Inner projections for two particles in a three-dimensional trap, with inverse-quartic repulsion

Two particles in ℝ³ have H = ½(p₁² + p₂² + r₁² + r₂²) + V in oscillator units, with V = 10/r⁴ at distance r. E is the lowest level with relative angular momentum 2 (as for bosons) and an unexcited centre of mass.

Bounds are rounded outwards (lower ones down, upper ones up). Gaps come from the printed numbers.

Write the state as f(r) times the free r² exp(−r²/4). On f, H = 5 + K + V, and means ⟨…⟩ have the weight r⁶ exp(−r²/2). Here Krᵏ = k rᵏ − k(k + 5) rᵏ⁻², so Kr = −6/r + r and Kr² = −14 + 2r². Its levels are 0, 2, 4, … ⟨Krᵏ⟩ = 0 and ⟨r⟩ = μ = (16/5)√(2/π) ≈ 2.553231 give ⟨r⁻¹⟩ = (1/6)μ, ⟨r²⟩ = 7, ⟨r³⟩ = 8μ, ⟨r⁴⟩ = 63, ⟨r⁵⟩ = 80μ, ⟨r⁶⟩ = 693, ⟨r⁷⟩ = 960μ and ⟨r⁸⟩ = 9009.

Schwarz's inequality gives V ≥ |g⟩⟨g|/⟨g²/V⟩ for any g. Choosing g = (K − ε)f makes this weaker repulsion solvable: it lifts as many of K's levels above ε as the quadratic form G = ⟨fg⟩ + ⟨g²/V⟩ has negative directions. Try f = 1, with Kf = 0 and 1/V = r⁴/10:
⟨r⁴f²⟩ = ⟨r⁴⟩ = 63.
So G = (63/10)ε² − ε, negative from 0 to 0.159. Hence E − 5 ≥ 0.158.

At ε = 0.398, one level must be lifted:
f = 1 + 5.6r − 0.44r²
g = −33.6/r + 5.762 + 3.3712r − 0.70488r²
⟨fg⟩ ≈ ⟨−33.6/r − 182.398 + 50.4224r + 15.63856r² − 5.430656r³ + 0.3101472r⁴⟩ ≈ −49.873
⟨g²/V⟩ ≈ ⟨112.896r² − 38.72064r³ − 19.3344r⁴ + 8.621764r⁵ + 0.3241952r⁶ − 0.4752583r⁷ + 0.04968558r⁸⟩ ≈ 49.750.
G ≈ −0.123 < 0, so E − 5 ≥ 0.398. Bazley's projection on 1, 2, 4, 8 and 16 of K's eigenfunctions gives 0.158, 0.267, 0.364, 0.4061 and 0.41354.

Building f from the first n of 1, r, r², …, with Rayleigh–Ritz in the same, encloses E − 5. Gaps are relative to V's shift of this level, about 0.414.
n | lower | upper | gap | time
2 | 0.344 | 0.429 | 21% | 9 ms
3 | 0.398 | 0.416 | 4.3% | 10 ms
4 | 0.4111 | 0.4145 | 0.82% | 10 ms
6 | 0.41370 | 0.41423 | 0.13% | 20 ms
8 | 0.41375 | 0.41395 | 0.048% | 30 ms
12 | 0.413904 | 0.413915 | 0.0027% | 60 ms
16 | 0.4139077 | 0.4139093 | 0.00039% | 0.10 s
24 | 0.413908980 | 0.413909013 | 8.0×10⁻⁶% | 0.22 s
So 5.413908980 ≤ E ≤ 5.413909013.